Searching for the best lower bound from a fixed number of operators: 8 electrons in 6 orbitals of the molecule O[SeH](O)O with its Se–O4 bond stretched to 4.20 Å

The molecule H₄O₃Se (SMILES O[SeH](O)O, with its heavy atoms numbered from the left), with its Se–O4 bond stretched from 1.87 to 4.20 Å. Bond lengths in Å: Se–O3 1.97; O4–H8 0.96. We keep 8 electrons in 6 localized RHF/def2-SVP orbitals, and freeze the other 54. Filled in the mean field: 1 = σ(O4–H8), 2 = σ(Se–O3), 3 = p(O4), 4 = σ(Se–O4). Empty: 5 = σ*(O3–Se–O4), 6 = σ*(O4–H8).

Let a_p and b_p remove an up and a down electron from orbital p, and E_pq = a_p†a_q + b_p†b_q. Then H = Σ h_pq E_pq + ½ Σ (pq|rs) (E_pq E_rs − δ_qr E_ps) is defined by these rounded integrals, with h_pq = h_qp and (pq|rs) = (qp|rs) = (rs|pq). Any others are set to zero. That can drop small repulsion integrals, apart from their mean field, which we add to h. With that and the rounding, this H is only a model of the active space. Energies are in millihartree.
h11 = −4004, h22 = −2086, h33 = −3553, h44 = −3150, h55 = −1860, h66 = −2721, h14 = −22, h15 = −2, h16 = −646, h24 = −84, h25 = 13, h45 = 684, h46 = −9, h56 = 1
(11|11) = 833, (11|22) = 95, (11|33) = 632, (11|44) = 530, (11|55) = 187, (11|66) = 707, (22|22) = 644, (22|33) = 100, (22|44) = 143, (22|55) = 432, (22|66) = 93, (33|33) = 750, (33|44) = 567, (33|55) = 201, (33|66) = 564, (44|44) = 537, (44|55) = 234, (44|66) = 475, (55|55) = 370, (55|66) = 176, (66|66) = 666
(13|13) = 57, (14|14) = 45, (15|15) = 8, (16|16) = 180, (24|24) = 12, (25|25) = 127, (34|34) = 30, (35|35) = 6, (36|36) = 27, (45|45) = 105, (46|46) = 21, (56|56) = 4
(11|15) = 2, (11|16) = 91, (11|24) = 24, (11|25) = −24, (11|45) = −176, (11|46) = 5, (11|56) = 2, (22|14) = 2, (22|15) = −2, (22|16) = 5, (22|24) = 16, (22|25) = 129, (22|45) = 102, (22|56) = 2, (33|14) = 2, (33|15) = 2, (33|16) = 168, (33|24) = 26, (33|25) = −26, (33|45) = −190, (33|56) = 2, (44|14) = 5, (44|16) = 132, (44|24) = 19, (44|25) = −29, (44|45) = −156, (44|46) = 2, (55|14) = 3, (55|15) = −2, (55|16) = 31, (55|25) = 39, (55|45) = 50, (55|56) = 2, (66|15) = 2, (66|16) = 45, (66|24) = 21, (66|25) = −22, (66|45) = −154, (66|46) = 4, (66|56) = 2
(12|14) = 3, (12|46) = 2, (13|34) = 2, (13|36) = 31, (14|15) = −19, (14|16) = 3, (14|26) = 2, (14|46) = 23, (14|56) = −11, (15|46) = −10, (15|56) = 5, (16|24) = 8, (16|25) = −5, (16|45) = −57, (23|34) = 2, (24|25) = 32, (24|45) = −16, (25|45) = 11, (34|35) = −13, (46|56) = −10

E₀ is the lowest energy of this finite-basis H for 8 electrons with total spin 0. ⟨H⟩ is linear in the moments γ_pq = ⟨E_pq⟩ and Γ(pq|rs) = ⟨E_pq E_rs⟩ − δ_qr γ_ps, the spin-free one- and two-electron reduced density matrices (RDMs). As H is real, we can take the state to be real, with γ_pq = γ_qp and Γ(pq|rs) = Γ(rs|pq) = Γ(qp|sr). Minimizing ⟨H⟩ over all values of the moments that meet a chosen set of necessary conditions is a semidefinite program, and gives a lower bound (the variational 2-RDM method, or bootstrap).

Our operators are the excitations E_pq, the triplet excitations M_pq = √6 b_p†a_q, the singlet pairs S_pq = b_q a_p + b_p a_q, the triplet pairs T_pq = √6 a_q a_p, the hole pairs S† and T†, and c_p = √2 a_p and c†. The square roots only clear fractions. Averaging a state over all directions of its spin leaves γ and Γ unchanged, so we always do so, for trial states too. Then γ and Γ determine the averages of our operators' products. Normal ordering gives
⟨M_pq†M_rs⟩ = 3δ_pr γ_qs − Γ(qp|rs) − 2Γ(qs|rp)
⟨S_pq†S_rs⟩ = Γ(pr|qs) + Γ(ps|qr)
For holes, add 2δ_pq w_rs + 2δ_rs w_pq − δ_ps w_rq − δ_rq w_ps to each Γ(pq|rs), where w = δ − γ.

The N-representability conditions that we impose are:
- Sum rules, two for the number of electrons and one for the total spin: Σ γ_pp = 8, Σ_r Γ(pq|rr) = 7γ_pq and Σ_r Γ(pr|rq) = −2γ_pq.
- Box bounds: 0 ≤ γ_pp ≤ 2, 0 ≤ Γ(pp|qq) ≤ 4, and any other γ is within ±1 and Γ within ±2.
- ⟨A†A⟩ ≥ 0 for each single operator A above.
- The square O†O has ⟨O†O⟩ ≥ 0 for every real combination O of the operators in a chosen basis, so that their moment matrix ⟨A†B⟩ is positive semidefinite. It has a block for each type of operator, and the constant 1 counts as type E. Complete blocks give the P (S, T), Q (S†, T†) and G (E, M) conditions.

This H is small enough to diagonalize, so we do that first. To make a trial state, we take the main kets of the exact lowest state, and optimize and round their amplitudes. This trial state, which we don't normalize, gives an upper bound. In its kets, pq creates the singlet pair a_p†b_q† + a_q†b_p†, and pp creates a_p†b_p†.
ψ = 100|11 22 33 44⟩ − 36|11 22 33 55⟩ + 33|11 22 33 45⟩ + 9|11 24 33 55⟩ − 9|11 33 44 55⟩ − 8|22 33 44 66⟩ + 3|16 22 33 45⟩ − 3|16 22 33 55⟩ + 3|22 33 55 66⟩ − 2|14 22 33 56⟩ + 2|16 22 33 44⟩ − 2|22 33 45 66⟩
Its energy is U ≈ −14917.011, and its correlation energy, counted from its first ket, is 75. The orbitals hold 1.98, 1.98, 2.00, 1.64, 0.39 and 0.02 electrons, each rounded separately. By the gap we mean U minus the lower bound, and by a gain or loss a rise or fall of the lower bound. We also solve with complete blocks beforehand, and use that bound and E₀ to judge our progress and decide when to stop.

We start with these operators in the basis:
Complete blocks: E
The bound is then −15031.1.

We may add 15 operators, and want the smallest gap. We first choose them greedily. At each step we look for single operators or small groups that would rule out the current minimizer, and shortlist them, mainly by cheap estimates that use ψ. We try each candidate by solving again, and keep the one that raises the bound most per operator. Those that we show or work through are picked afterwards: the winner, and a sample that favours large gains and violations. Choices are made before rounding, and ties or very near ties are broken arbitrarily. Gains, losses and computed bounds follow from the rounded gaps, so a very small gain or loss shows as zero. Moments, matrix entries, weights and other diagnostics are each rounded from unrounded values, so they can disagree in the last digits, or show as zero when small. Numbers are computed in floating point unless they are called proved. Proved bounds are rounded outwards, and the windows between them come from the printed numbers, as do percentages. By the minimizer we mean the optimal moments, taken near their analytic centre if they aren't unique.

In tables, O combines the new operators, and perhaps some already in the basis, so that its square has a negative average at the minimizer.

Steps 1 and 2, showing only what we keep:
step | gap | add | O | ⟨O†O⟩ | in ψ | gain
1 | 114.1 | M16, M61 | M16 − 0.2 M61 | −0.23 | 0.094 | 14.0
2 | 100.1 | S22†, S55† | S22† + 0.4 S55† | −0.31 | 0.28 | 11.3

The dual solution is a certificate: it writes ⟨H⟩ as the bound plus nonnegative terms, such as weighted squares. A term's slack is its value in ψ, so the slacks add up to the gap and show where the bound, or ψ, falls short. In a tight certificate, an operator's square can therefore have a large weight only if the operator nearly annihilates ψ. A certificate's split into squares isn't unique, so squares that we quote in different places can come from different splits. If a square averages to −v at the minimizer, forcing it up to zero should raise the bound by about kv²/2, where k is its stiffness. A new operator often gains more than that, since it allows other squares too. One extra solve gives the stiffness of every square: 1/k = gᵀ(∇²Φ)⁻¹g, where g is the gradient of that average with respect to the independent moments, and Φ = −μ Σ log det is the interior-point solver's barrier, summed over the blocks and scalar inequalities, at the central path's point with μ = gap/200.

Step 3. The gap is 88.8. We try 29 candidates, and show 10.
Terms with most slack, taking at most one from each block: the square of E22 + 0.79 E55 + 0.42 E45 − 2.47 + … with weight 400 has 51.
(a) The minimizer has Γ(55|55) = 0.01 (0.23 in ψ), Γ(22|22) = 1.96, Γ(24|25) = −0.07, Γ(25|25) = −0.19, Γ(44|55) = 0.65, Γ(45|54) = 0.34 and Γ(45|55) = −0.22. For O = S55 + 0.4 S45 + 0.1 S22,
⟨O†O⟩ = 2Γ(55|55) + 0.16[Γ(44|55) + Γ(45|54)] + 0.02Γ(22|22) + 1.6Γ(45|55) + 0.4Γ(25|25) + 0.16Γ(24|25) = 0.02 + 0.16 + 0.04 − 0.35 − 0.08 − 0.01 = −0.22, against 0.22 in ψ.
Adding S22, S45 and S55 would give the enlarged matrix the lowest eigenvalue −0.18, whose eigenvector's square has stiffness 180, which suggests a gain of 2.9. They gain 5.1.
(b) The minimizer has γ45 = −0.07 (0.30 in ψ; coefficient 1368 in ⟨H⟩, counting every term with this moment), γ44 = 1.55, γ55 = 0.56, Γ(44|44) = 1.09 and Γ(44|45) = 0.15. For O = M45 + 0.4 M44,
⟨O†O⟩ = [3γ55 − 2Γ(44|55) − Γ(45|54)] + 0.16[3γ44 − 3Γ(44|44)] + 0.8[3γ45 − 3Γ(44|45)] = 0.04 + 0.22 − 0.53 = −0.27, against 0.27 in ψ.
Adding M44 and M45 would give eigenvalue −0.26 and stiffness 100, so we expect 3.4. They gain 6.1, and separately they gain 0.0 and 0.0.
Gains from other candidates: M45 and M54 → 2.0; S45 and S55 → 3.2; S14† → 0.0; S25† → 2.9; S33† → 0.2; S44† → 2.8; S45† → 2.1; T24† and T25† → 3.9.
We keep M44 and M45. The new certificate has M45 in the square of M45 + 0.41 M44 + …, with weight 28, and its cross terms with M45 supply −69 of the coefficient −312 of Γ(44|45) in ⟨H⟩.

Step 4. The gap is 82.7. We try 29 candidates, and show 11.
(a) The minimizer has Γ(24|25) = −0.08 (0.04 in ψ; coefficient 64 in ⟨H⟩) and Γ(22|22) = 1.931 (1.965 in ψ). For A = S22†, B = S45† and C = S55†,
⟨A†A⟩ = 4 − 4γ22 + 2Γ(22|22) = 0.070
⟨A†B⟩ = 2Γ(24|25) = −0.16, ⟨B†B⟩ = 2 − γ44 − γ55 + Γ(44|55) + Γ(45|54) = 0.75
⟨A†C⟩ = 2Γ(25|25) = −0.34, ⟨B†C⟩ = −2γ45 + 2Γ(45|55) = −0.23, ⟨C†C⟩ = 4 − 4γ55 + 2Γ(55|55) = 1.67
So O = A + 0.3B + 0.2C has ⟨O†O⟩ = −0.055, against 0.0010 in ψ.
Adding S45† would give eigenvalue −0.050 and stiffness 530, so we expect 0.7. It gains 2.0.
(b) The minimizer has Γ(44|55) = 0.75 (0.21 in ψ), Γ(45|45) = −0.68 (−0.52 in ψ; coefficient 105 in ⟨H⟩), γ44 = 1.55, γ55 = 0.63 and Γ(45|54) = 0.19. For O = M45 − 0.5 M54,
⟨O†O⟩ = [3γ55 − 2Γ(44|55) − Γ(45|54)] + 0.25[3γ44 − 2Γ(44|55) − Γ(45|54)] + 3Γ(45|45) = 0.20 + 0.74 − 2.04 = −1.10, against 0.13 in ψ.
Adding M54 would give eigenvalue −1.0 and stiffness 2.1, so we expect 1.1. It gains 3.1.
Gains from other candidates: M22 → 1.0; M25 → 0.5; M34 and M35 → 1.5; M55 → 1.6; S44, S45 and S55 → 5.4; S25† → 3.0; S33† and S44† → 4.3; S44† → 2.6; T24† and T25† → 1.5.
We keep M54, which moves an electron from σ(Se–O4) to σ*(O3–Se–O4) and flips its spin.

Steps 5 to 8, showing only what we keep:
step | gap | add | O | ⟨O†O⟩ | in ψ | gain
5 | 79.6 | M55 | M45 − 0.7 M55 | −0.85 | 0.11 | 9.8
6 | 69.8 | T24†, T25† | T24† + T25† | −0.34 | 0 | 5.9
7 | 63.9 | S45† | S22† + 0.6 S45† + 0.3 S55† | −0.31 | 0.003 | 3.7
8 | 60.2 | S11†, S24†, S25†, S44† | S44† + 0.9 S25† − 0.8 S45† + 0.7 S11† + 0.7 S24† | −1.5 | 0.08 | 14.7

With 15 operators added, the bound is −14962.5 and the gap is 45.5.

Later choices can make earlier ones redundant, so we next try swaps. We take out each of the added operators in turn, try up to 20 likely others in its place, and list the best of them. For up to seven rounds we make the best swap, unless it gains very little. After the first round, a table may show only the best swap and a random sample of the others.

Swap 1. The gap is 45.5.
Slack in each block or other part of the certificate, leaving out any that rounds to zero: single operators 2.0, E 38.3, M 4.0, S† 1.2.
take out | gap without it | put in | gap then
M16 | 57.9 | S66† | 44.0
M44 | 47.8 | S33† | 34.7
M45 | 64.7 | S33† | 56.7
M54 | 52.9 | S33† | 41.5
M55 | 64.2 | M33 | 49.6
M61 | 57.1 | S66† | 44.0
S11† | 47.9 | S33† | 41.1
S22† | 69.4 | S33† | 58.4
S24† | 53.5 | S33† | 42.6
S25† | 54.5 | S33† | 43.5
S44† | 51.1 | S33† | 46.5
S45† | 56.0 | S33† | 51.4
S55† | 66.8 | S33† | 59.9
T24† | 52.1 | S33† | 38.9
T25† | 52.1 | S33† | 38.9
Without M44, the minimizer has Γ(35|35) = −1.10 (0.00 in ψ; coefficient 6 in ⟨H⟩) and Γ(33|33) = 1.25 (2.00 in ψ). For A = S33† and B = S55†,
⟨A†A⟩ = 4 − 4γ33 + 2Γ(33|33) = 0
⟨A†B⟩ = 2Γ(35|35) = −2.21, ⟨B†B⟩ = 4 − 4γ55 + 2Γ(55|55) = 1.46
So O = A + 0.7B has ⟨O†O⟩ = −2.4, against 1.4 in ψ.
We swap M44 for S33†.

Swap 2. The gap is 34.7.
take out | gap without it | put in | gap then
M54 | 41.5 | S66† | 36.3
M61 | 46.1 | S66† | 30.9
S24† | 42.8 | S66† | 38.4
S33† | 47.8 | M66 | 44.8
S44† | 49.9 | S66† | 45.1
T25† | 39.6 | S66† | 34.6
Without M61, the minimizer has Γ(16|16) = −0.37 (−0.15 in ψ; coefficient 180 in ⟨H⟩), Γ(11|11) = 1.920 (1.97 in ψ), γ11 = 1.960, γ66 = 0.06 and Γ(66|66) = 0. For O = S11† + 0.2 S66†,
⟨O†O⟩ = [4 − 4γ11 + 2Γ(11|11)] + 0.04[4 − 4γ66 + 2Γ(66|66)] + 0.8Γ(16|16) = 0.000 + 0.150 − 0.296 = −0.146, against 0.061 in ψ.
We swap M61 for S66†.

Swap 3. The gap is 30.9.
take out | gap without it | put in | gap then
M16 | 30.9 | M66 | 29.47
S11† | 53.1 | M61 | 40.3
S25† | 42.3 | M22 | 38.9
S44† | 46.1 | M24 | 43.5
T25† | 36.4 | M61 | 34.6
Without M16, the minimizer has Γ(44|55) = 0.96 (0.21 in ψ) and Γ(45|55) = −0.33 (−0.18 in ψ; coefficient 100 in ⟨H⟩). For A = M45, B = M66 and C = M55,
⟨A†A⟩ = 3γ55 − 2Γ(44|55) − Γ(45|54) = 0.662
⟨A†B⟩ = −Γ(45|66) − 2Γ(46|65) = 0.063, ⟨B†B⟩ = 3γ66 − 3Γ(66|66) = 0.11
⟨A†C⟩ = −3Γ(45|55) = 0.999, ⟨B†C⟩ = −Γ(55|66) − 2Γ(56|65) = −0.060, ⟨C†C⟩ = 3γ55 − 3Γ(55|55) = 1.58
So O = A − 0.7B − 0.6C has ⟨O†O⟩ = −0.053, against 0.16 in ψ.
We swap M16 for M66.

Swap 4. The gap is 29.47.
Slack by part: single operators 3.3, E 20.4, M 3.4, S† 2.4.
take out | gap without it | put in | gap then
M45 | 57.1 | M11 | 55.7
M54 | 36.4 | M42 | 35.7
M55 | 57.1 | M33 | 52.3
M66 | 30.9 | M42 | 30.1
S11† | 51.7 | M11 | 49.0
S22† | 56.6 | M22 | 54.6
S24† | 40.6 | M22 | 35.9
S25† | 42.0 | M22 | 38.3
S33† | 44.7 | M44 | 43.1
S44† | 45.4 | M24 | 42.3
S45† | 49.0 | M44 | 46.8
S55† | 57.8 | M22 | 55.9
S66† | 45.3 | M16 | 44.0
T24† | 35.9 | M42 | 35.1
T25† | 35.9 | T45† | 34.6
These swaps would gain very little, if anything, so we stop.

A greedy search favours the blocks that it has already opened. So for each block that lacks more than 6 operators at the start, we also try filling it first, and using the others only once it stops gaining. In both stages we undo any last steps that gain little per operator. These are the operators picked, with the gap after each:
Block M first: M16 and M61 → 100.1; M25 and M52 → 93.3; M45 and M55 → 88.8; M54 → 78.6; M44 → 76.1; M24 → 74.1; M22 → 71.3; M34 and M35 → 65.4; M42 → 63.8; M66 → 62.5.
Block S first: S11 and S66 → 105.2; S45 and S55 → 98.1; S44 → 87.7; S22 → 80.7; S33 → 78.4; S16 → 76.9; S33†, S44† and S45† → 61.7; S11† → 56.4; S66† → 53.2; S55† → 51.9; S22† → 49.0.
Block S† first: S11† and S66† → 102.3; S22†, S44† and S55† → 86.1; S45† → 73.5; S33† → 62.6; S34† and S35† → 45.4; S25† → 42.4; S24† → 32.3; S23† → 31.6; S14† → 31.1; S15† → 28.14; S46† → 25.15.
Block T first: we find no operator or small group in it that is worth adding.
Block T† first: T24† and T25† → 108.6; M16 and M61 → 94.7; S22† and S55† → 84.9; S25† → 81.1; S44† → 77.8; S45† → 68.3; M34 and M35 → 52.4; S33† → 44.2; S24† → 38.8; S11† → 35.4; S66† → 32.4.
We also try a beam search, with a tighter shortlist. It extends each basis by only its most promising candidates, and keeps the best four such bases of each size, counting those with equal gaps as one. It picks these, with the gap after each: S22† and S55† → 102.5; S25† → 99.6; S44† → 95.8; S45† → 87.4; S33† → 81.5; S11† and S66† → 61.2; S24† → 57.9; S34† and S35† → 32.3; S14† → 31.9; S15† → 28.88; S46† → 26.17; S56† → 23.49.

We can also work downwards, by completing blocks and then repeatedly dropping the new operators that the certificate needs least, until few enough are left:
blocks completed | new operators | gap with them all | left after pruning | gap
S† | 21 | 20.79 | S11†, S14†, S22†, S23†, S24†, S25†, S33†, S34†, S35†, S44†, S45†, S46†, S55†, S56†, S66† | 27.25
all | 120 | 3.57 | M16, M61, S25, S45, S55, S22†, S24†, S25†, S34†, S35†, S44†, S45†, S55†, T24†, T25† | 32.7
We also try completing block M or block S, but even that doesn't beat the greedy choice, so we don't prune them.

The best choice that we kept is S11†, S14†, S15†, S22†, S24†, S25†, S33†, S34†, S35†, S44†, S45†, S46†, S55†, S56† and S66†, with a gap of 23.49 against the greedy 45.5. It has 7 operators in common with the greedy choice.

Completing every block, which gives all of P, Q and G, would leave a gap of 3.57. Adding the T1 and T2 conditions as well, ⟨O†O + OO†⟩ ≥ 0 for every cubic O, would leave 1.428.

The sum-of-squares certificate for the conditions that we chose, rounded to rational numbers and verified in exact arithmetic, proves E₀ ≥ −14940.51. These are some of its main squares:
weight | operator | slack
457 | E16 − 0.32 E22 − 0.27 E55 + 1.18 + … | 1.9
220 | E22 + 0.89 E55 + 0.46 E45 − 2.84 + … | 12.6
158 | E25 − 0.43 E24 + 0.11 E12 + 0.1 E52 + … | 1.2
153 | S11† + 0.12 S66† + 0.08 S44† + 0.08 S33† + … | 1.1
137 | S22† + 0.33 S25† + 0.17 S55† + 0.13 S45† + … | 0.4
87 | S44† − 0.65 S45† + 0.14 S55† − 0.11 S25† + … | 0.2
Since E16 puts an electron into the nearly full σ(O4–H8), it nearly annihilates ψ, and its square averages to only 0.025 there.
To see why E25 and E52 go together, note that E25|11 33 44 55⟩ = E52|11 22 33 44⟩. These kets have amplitudes −9 and 100 in ψ, so they cancel in E25 + 0.09 E52. Its square averages to 0.013 in ψ, against 0.023 for E25 alone.
Note that S11†|22 33 44 66⟩ = S66†|11 22 33 44⟩. These kets have amplitudes −8 and 100 in ψ, so they cancel in S11† + 0.08 S66†. Its square averages to 0.00069 in ψ, against 0.023 for S11† alone.

With the trial state, we have proved −14940.51 ≤ E₀ ≤ −14917.01, a window of 23.50, or 31% of ψ's correlation energy. Our earlier diagonalization gave E₀ ≈ −14918.37, so the lower bound is off by 22.14 and the upper by 1.36.